A vacancy with 21 nuclei, in a field

An electron spin 1/2 has H = 400 Sᶻ + Σ A S·I (model values, MHz) with 6 × ¹⁴N (I = 1, A = 40), 6 × ¹⁴N (I = 1, A = 15), 3 × ¹¹B (I = 3/2, A = 6) and 6 × ¹¹B (I = 3/2, A = 4). Bound the lowest energy E at M = Sᶻ + Σ Iᶻ = −18, 0 and 18.

Bounds are rounded outwards (lower ones down, upper ones up), and the pieces' minima and the coefficients in Hψ/ψ are rounded down. Gains and percentages come from the printed bounds.

A star of bonds has no sign problem, so by Perron–Frobenius each group's total spin K is maximal in the lowest state, K = (6, 6, 9/2, 9). Give each a piece A S·K + βSᶻ − μm, with m = Sᶻ + Kᶻ. These sum to H − μM if Σβ = 400 + 3μ, and then E ≥ μM + the sum of their minima. Their lower Breit–Rabi levels are −A/4 − μm − ½√(A²(K+½)² + 2Aβm + β²), or AK/2 ± β/2 − μm in the stretched states m = ±(K+½). With μ = 0, β = (247, 93, 37, 23) gives E ≥ −253.562 − 95.266 − 33.301 − 30.737 = −412.866 at every M.

Barta's bound is E ≥ min Hψ/ψ for any ψ > 0, with the off-diagonal elements made negative. View a group as 2K qubits with n up, and take ψ = Π zⁿ. To the diagonal energy, flip-flops add −Σ|A|z(2K − n)/2 with the electron up, and −Σ|A|n/(2z) with it down.

M = −18. The basis state Sᶻ = −1/2, Kᶻ = (2, −6, −9/2, −9) gives E ≤ −(400 + 40×2 − 15×6 − 6×9/2 − 4×9)/2 = −163.5. With μ = −12 the minima are:
  A = 40, β = 192, at m = −1/2: −10 − 6 − ½√(260² − 7680 + 192²) ≥ −171.551
  A = 15, β = 117, at m = −11/2: −3.75 − 66 − ½√(97.5² − 19305 + 117²) ≥ −100.936
  A = 6, β = 24, at m = −5 (stretched): 13.5 − 12 − 60 ≥ −58.500
  A = 4, β = 31, at m = −17/2: −1 − 102 − ½√(38² − 2108 + 31²) ≥ −111.617
So E ≥ −171.551 − 100.936 − 58.500 − 111.617 + 216 = −226.604. With z = (1.2, 0.26, 0.089, 0.058), Hψ/ψ is at least:
  electron up, Σn = 7: −312.391 + 44n₁ + 9.45n₂ + 3.267n₃ + 2.116n₄, least at (0, 0, 0, 7): −297.579
  electron down, Σn = 8: −3.5 − 36.667n₁ − 36.347n₂ − 36.708n₃ − 36.483n₄, least at (0, 0, 8, 0): −297.164
So E ≥ −297.579 by Barta. Diagonalizing 285 states certifies [−220.014, −220.013], with ⟨Kᶻ⟩ ≈ (0.62, −4.95, −4.41, −8.93).

M = 0. The basis state Sᶻ = −1/2, Kᶻ = (6, 6, −5/2, −9) gives E ≤ −(400 + 40×6 + 15×6 − 6×5/2 − 4×9)/2 = −339.5. With μ = −3.8 the minima are:
  A = 40, β = 146, at m = 11/2: −10 + 20.9 − ½√(260² + 64240 + 146²) ≥ −184.776
  A = 15, β = 89, at m = 11/2: −3.75 + 20.9 − ½√(97.5² + 14685 + 89²) ≥ −72.450
  A = 6, β = 81.6, at m = −3: −1.5 − 11.4 − ½√(30² − 2937.6 + 81.6²) ≥ −46.889
  A = 4, β = 72, at m = −17/2: −1 − 32.3 − ½√(38² − 4896 + 72²) ≥ −54.109
So E ≥ −184.776 − 72.450 − 46.889 − 54.109 = −358.224. With z = (1.76, 1.76, 1.76, 1), Hψ/ψ is at least:
  electron up, Σn = 25: −660.82 + 55.2n₁ + 20.7n₂ + 8.28n₃ + 4n₄, least at (0, 0, 7, 18): −530.86
  electron down, Σn = 26: −3.5 − 31.364n₁ − 11.762n₂ − 4.705n₃ − 4n₄, least at (12, 12, 2, 0): −530.422
So E ≥ −530.86 by Barta. Diagonalizing 2972 states certifies [−348.70, −348.69], with ⟨Kᶻ⟩ ≈ (5.90, 5.82, −2.44, −8.79).

M = 18. The basis state Sᶻ = −1/2, Kᶻ = (6, 6, 9/2, 2) gives E ≤ −(400 + 40×6 + 15×6 + 6×9/2 + 4×2)/2 = −382.5. With μ = −1.8 the minima are:
  A = 40, β = 184, at m = 11/2: −10 + 9.9 − ½√(260² + 80960 + 184²) ≥ −213.651
  A = 15, β = 70, at m = 11/2: −3.75 + 9.9 − ½√(97.5² + 11550 + 70²) ≥ −74.405
  A = 6, β = 37, at m = 3: −1.5 + 5.4 − ½√(30² + 1332 + 37²) ≥ −26.105
  A = 4, β = 103.6, at m = 3/2: −1 + 2.7 − ½√(38² + 1243.2 + 103.6²) ≥ −56.223
So E ≥ −213.651 − 74.405 − 26.105 − 56.223 − 32.4 = −402.784. With z = (4.27, 13.1, 34.1, 51.7), Hψ/ψ is at least:
  electron up, Σn = 43: −4982.2 + 105.4n₁ + 105.75n₂ + 105.3n₃ + 105.4n₄, least at (12, 4, 9, 18): −449.5
  electron down, Σn = 44: −3.5 − 24.684n₁ − 8.073n₂ − 3.088n₃ − 2.039n₄, least at (12, 12, 9, 11): −446.805
So E ≥ −449.5 by Barta. Diagonalizing 285 states certifies [−390.954, −390.953], with ⟨Kᶻ⟩ ≈ (5.94, 5.93, 4.28, 2.33).

Each bound's distance from the upper end of E's enclosure, relative to that end's gain below the basis state. The last two bounds optimize a log ψ that is quadratic in the n's:
M | gain | pieces | Barta | quadratic, lower | quadratic, upper
−18 | 56.513 | 12% | 137% | −220.49 (0.84%) | −220.008 (<0.01%)
0 | 9.19 | 104% | 1982% | −359.88 (122%) | −348.57 (1.3%)
18 | 8.453 | 140% | 693% | −396.67 (68%) | −390.906 (0.56%)